Proving Temple's hypothesis for ¹A₁, ³A₁ and ³B₂ in LiH₄⁵⁺ (trigonal bipyramid, R = 1.5 bohr)

Two electrons move in the continuum around fixed nuclei: H(1) and H(2) are the poles of a trigonal bipyramid with every edge R, and Li, H(3) and H(4) go round its equator, where R = 1.5. In atomic units Ĥ = h₁ + h₂ + 1/r₁₂, with h = −∇²/2 − 1/r_H(1) − 1/r_H(2) − 3/r_Li − 1/r_H(3) − 1/r_H(4). Energies omit the nuclear repulsion, 5·1/1.5 + 4·3/1.5 + 1/2.449 ≈ 11.742. The point group is C2v, with H(1) at (0, 1.22, −0.25), Li at (0, 0, 0.62) and H(3) at (0.75, 0, −0.68) and the others placed by symmetry. In each of the sectors ¹A₁ (totally symmetric), ³A₁ and ³B₂ (transforming like y), the levels are E₀ ≤ E₁ ≤ …, with each multiplet counted once. How much repulsion must a bound on E₁ keep for Temple's inequality to bound E₀?

Bounds are rounded outwards (lower ones and ρ down, upper ones up). Gaps and widths come from the printed numbers, and the gaps are rounded up.

For a normalized ψ of K symmetrized correlated Gaussians, λ = ⟨Ĥ⟩ is an upper bound and r = (Ĥ − λ)ψ is the residual. If λ < ρ ≤ E₁, then (Ĥ − E₀)(Ĥ − ρ) ≥ 0, which gives Temple's E₀ ≥ λ − ‖r‖²/(ρ − λ). Even with half its kinetic energy, h is certified to stay above −13. So with T the electrons' kinetic energy and any s > 0, Ĥ + c ≥ (T + s)/2 for c = 26 + s/2. Dividing the product by Ĥ + c discounts the residual's short wavelengths, and gives the weighted bound E₀ ≥ λ − μ(ρ + c)/(ρ − λ) for a certified μ ≥ 2⟨r|(T + s)⁻¹|r⟩. Both norms are rounded up far enough to cover the rounding of λ.

The states of h below −1.14 are counted by the eigenvalues above 1 of its Birman–Schwinger kernel. Expanding that in 1925 Sturmians, with a bound on the rest, shows that eigenvalue number 30 is at most 0.957, so there are only 29: 12×a₁ + 7×b₂ + 7×b₁ + 3×a₂. Gaussian orbitals |i⟩ approximate those, and 3×a₁ + b₂ + b₁ more, marked °, allow for correlation. Bounds on their residuals prove h ≥ Σ eᵢ|i⟩⟨i| − 1.14(1 − P), where P projects on all 34. These are the main ones used below, with their radius about the centre of charge, their mean inverse distance from each kind of centre (which shows where they sit) and their e:

orbital | √⟨r²⟩ | ⟨1/r_H(1)⟩ | ⟨1/r_Li⟩ | ⟨1/r_H(3)⟩ | e
1a₁ | 0.801 | 0.69 | 2.94 | 0.70 | −7.219
2a₁ | 1.16 | 0.80 | 1.01 | 1.07 | −4.540
1b₂ | 1.35 | 0.97 | 0.83 | 0.68 | −3.955
3a₁ | 1.8 | 0.70 | 0.83 | 0.57 | −3.047
4a₁ | 1.8 | 0.67 | 0.71 | 0.68 | −2.718
2b₂ | 1.8 | 0.65 | 0.73 | 0.57 | −2.535
5a₁ | 1.9 | 0.59 | 0.68 | 0.65 | −2.467
6a₁ | 2.3 | 0.46 | 0.58 | 0.54 | −2.183
3b₂ | 2.6 | 0.50 | 0.50 | 0.43 | −2.005
7a₁ | 3.3 | 0.38 | 0.47 | 0.35 | −1.659
4b₂ | 2.6 | 0.54 | 0.46 | 0.46 | −1.624
6b₂ | 3.5 | 0.37 | 0.40 | 0.35 | −1.426
11a₁ | 3.6 | 0.36 | 0.38 | 0.37 | −1.412
13a₁° | 2.3 | 0.72 | 1.26 | 0.55 | −0.834
8b₂° | 2.2 | 0.77 | 1.20 | 0.55 | −0.661
15a₁° | 2.1 | 0.75 | 2.29 | 0.59 | −0.483

Without repulsion a configuration has its bare energy, the sum of its e. A state with an electron outside P is only known to lie above −7.219 − 1.14 = −8.359, a ceiling on every bound from these orbitals. Bazley's projection restores part of the repulsion: by Cauchy–Schwarz, 1/r₁₂ is at least the operator that is (Q r₁₂ Q)⁻¹ on a set Q of configurations and 0 elsewhere, so that replacement lowers every level. A bound is set either by an eigenvalue of the matrix inside Q or by something left outside. Q starts from the lowest two configurations. Each later step adds the lowest one outside if that holds the bound down, and otherwise the one that gains most at that step. The first few give a certificate: with their bare energies D on a diagonal and a rounded matrix M ≥ Q r₁₂ Q, completing squares in D + M⁻¹ − x leaves as many negative ones as there are eigenvalues below x. That is done with the exact M⁻¹ and shown rounded, without terms under 0.0005, and rounding M and x can leave it a little below the table's row for the same configurations. The conclusions use each table's last row, and not these short certificates. Each table also shows how far below λ the two bounds on E₀ fall with that ρ, rounded up.

¹A₁ has 15·16/2 (a₁⊗a₁) + 8·9/2 (b₂⊗b₂) + 8·9/2 (b₁⊗b₁) + 3·4/2 (a₂⊗a₂) = 198 configurations. With K = 128 (66 s), λ = −12.768718, ‖r‖² = 0.613, s = 5, c = 28.5 and μ = 1.55×10⁻⁵.

added to Q | its bare energy | ρ set by | ρ | ρ − λ | Temple gap | weighted gap
nothing |  | 1a₁ 2a₁ | −11.759 | 1.009718 | 0.608 | 0.000257
(1a₁)² | −7.219 − 7.219 = −14.438 | 1a₁ 2a₁ | −11.759 | 1.009718 | 0.608 | 0.000257
1a₁ 2a₁ | −7.219 − 4.540 = −11.759 | Q's matrix | −10.982 | 1.786718 | 0.344 | 0.000152
1a₁ 5a₁ | −7.219 − 2.467 = −9.686 | Q's matrix | −10.962 | 1.806718 | 0.340 | 0.000151
1a₁ 6a₁ | −7.219 − 2.183 = −9.402 | Q's matrix | −10.951 | 1.817718 | 0.338 | 0.000150
1a₁ 15a₁° | −7.219 − 0.483 = −7.702 | Q's matrix | −10.940 | 1.828718 | 0.336 | 0.000149
1a₁ 11a₁ | −7.219 − 1.412 = −8.631 | Q's matrix | −10.932 | 1.836718 | 0.334 | 0.000149
all 198 |  | Q's matrix | −10.867 | 1.901718 | 0.323 | 0.000144

Dropping the repulsion already gives ρ > λ. For the first three, with x = −10.963:

rows of M | rows of M⁻¹, to four decimals | diagonal of D + M⁻¹ − x
0.750  −0.201  −0.060 | 1.3975  0.2185  0.0706 | −2.0775
−0.201  1.375  −0.276 | 0.2185  0.7817  0.1121 | −0.0143
−0.060  −0.276  2.041 | 0.0706  0.1121  0.5072 | 1.7842

The quadratic form is about −2.077(v₁ − 0.105v₂ − 0.034v₃)² + 1.787(v₃ + 0.067v₂)² + 0.0007v₂². Outside Q nothing is below 1a₁ 3a₁ at −10.266, so E₁ ≥ −10.963, against the table's −10.962.

³A₁ has 15·14/2 (a₁⊗a₁) + 8·7/2 (b₂⊗b₂) + 8·7/2 (b₁⊗b₁) + 3·2/2 (a₂⊗a₂) = 164 configurations. With K = 128 (59 s), λ = −11.024680, ‖r‖² = 0.579, s = 5, c = 28.5 and μ = 4.46×10⁻⁵.

added to Q | its bare energy | ρ set by | ρ | ρ − λ | Temple gap | weighted gap
nothing |  | 1a₁ 3a₁ | −10.266 | 0.758680 | 0.764 | 0.001072
1a₁ 2a₁ | −7.219 − 4.540 = −11.759 | 1a₁ 3a₁ | −10.266 | 0.758680 | 0.764 | 0.001072
1a₁ 3a₁ | −7.219 − 3.047 = −10.266 | 1a₁ 4a₁ | −9.937 | 1.087680 | 0.533 | 0.000762
1a₁ 4a₁ | −7.219 − 2.718 = −9.937 | 1a₁ 5a₁ | −9.686 | 1.338680 | 0.433 | 0.000627
1a₁ 5a₁ | −7.219 − 2.467 = −9.686 | Q's matrix | −9.677 | 1.347680 | 0.430 | 0.000623
1a₁ 7a₁ | −7.219 − 1.659 = −8.878 | Q's matrix | −9.665 | 1.359680 | 0.426 | 0.000618
1a₁ 13a₁° | −7.219 − 0.834 = −8.053 | Q's matrix | −9.655 | 1.369680 | 0.423 | 0.000614
all 164 |  | Q's matrix | −9.632 | 1.392680 | 0.416 | 0.000605

Dropping the repulsion already gives ρ > λ. For the first three, with x = −9.677:

rows of M | rows of M⁻¹, to four decimals | diagonal of D + M⁻¹ − x
1.515  −0.060  −0.179 | 0.6690  0.0267  0.0668 | −1.4130
−0.060  1.696  −0.076 | 0.0267  0.5918  0.0273 | 0.0028
−0.179  −0.076  1.822 | 0.0668  0.0273  0.5566 | 0.2966

The quadratic form is about −1.413(v₁ − 0.019v₂ − 0.047v₃)² + 0.300(v₃ + 0.095v₂)² + 0.0006v₂². Outside Q nothing is below 1a₁ 5a₁ at −9.686, so E₁ ≥ −9.686.

³B₂ has 15·8 (a₁⊗b₂) + 8·3 (b₁⊗a₂) = 144 configurations. With K = 128 (64 s), λ = −10.442456, ‖r‖² = 0.473, s = 5, c = 28.5 and μ = 3.32×10⁻⁵.

added to Q | its bare energy | ρ set by | ρ | ρ − λ | Temple gap | weighted gap
nothing |  | 1a₁ 2b₂ | −9.754 | 0.688456 | 0.688 | 0.000905
1a₁ 1b₂ | −7.219 − 3.955 = −11.174 | 1a₁ 2b₂ | −9.754 | 0.688456 | 0.688 | 0.000905
1a₁ 2b₂ | −7.219 − 2.535 = −9.754 | 1a₁ 3b₂ | −9.224 | 1.218456 | 0.389 | 0.000526
1a₁ 3b₂ | −7.219 − 2.005 = −9.224 | Q's matrix | −9.195 | 1.247456 | 0.380 | 0.000514
1a₁ 6b₂ | −7.219 − 1.426 = −8.645 | Q's matrix | −9.184 | 1.258456 | 0.376 | 0.000510
1a₁ 8b₂° | −7.219 − 0.661 = −7.880 | Q's matrix | −9.171 | 1.271456 | 0.373 | 0.000505
1a₁ 4b₂ | −7.219 − 1.624 = −8.843 | Q's matrix | −9.165 | 1.277456 | 0.371 | 0.000503
all 144 |  | Q's matrix | −9.149 | 1.293456 | 0.366 | 0.000497

Dropping the repulsion already gives ρ > λ. For the first three, with x = −9.195:

rows of M | rows of M⁻¹, to four decimals | diagonal of D + M⁻¹ − x
1.524  −0.221  −0.300 | 0.6827  0.0782  0.0773 | −1.2963
−0.221  1.835  0.095 | 0.0782  0.5550  −0.0115 | −0.0040
−0.300  0.095  2.554 | 0.0773  −0.0115  0.4010 | 0.3720

The quadratic form is about −1.296(v₁ − 0.060v₂ − 0.060v₃)² + 0.377(v₃ − 0.018v₂)² + 0.0006v₂². Outside Q nothing is below 1a₁ 4b₂ at −8.843, so E₁ ≥ −9.195.

Below, E₀ is enclosed by λ and the smallest gap. Separate Ritz calculations bound E₁ from above. The width of E₀'s enclosure is given relative to the ionization energy (the ion's ground energy, from a separate trial function, less this level's upper bound: −7.216 + 12.768 = 5.552 for ¹A₁, −7.216 + 11.024 = 3.808 for ³A₁, −7.216 + 10.442 = 3.226 for ³B₂).

sector | leading configurations of E₀ → E₁ (uncertified) | E₀ | width | E₁ | E₁ − E₀
¹A₁ | (1a₁)² (95%) → 1a₁ 2a₁ (93%) | [−12.768862, −12.768718] | 0.0026% | [−10.867, −10.785] | [1.901, 1.984]
³A₁ | 1a₁ 2a₁ (99%) → 1a₁ 3a₁ (96%) | [−11.025285, −11.024680] | 0.016% | [−9.632, −9.609] | [1.392, 1.417]
³B₂ | 1a₁ 1b₂ (98%) → 1a₁ 2b₂ (95%) | [−10.442953, −10.442456] | 0.015% | [−9.149, −9.122] | [1.293, 1.321]

The second Ritz value of ψ's Gaussians, −10.763 in ¹A₁, −9.566 in ³A₁ and −8.987 in ³B₂, is above E₁ and would be a false ρ. The lowest triplet is ³A₁, as the same methods give ³B₂ ≥ −10.442953, ³B₁ ≥ −10.256 and ³A₂ ≥ −9.035.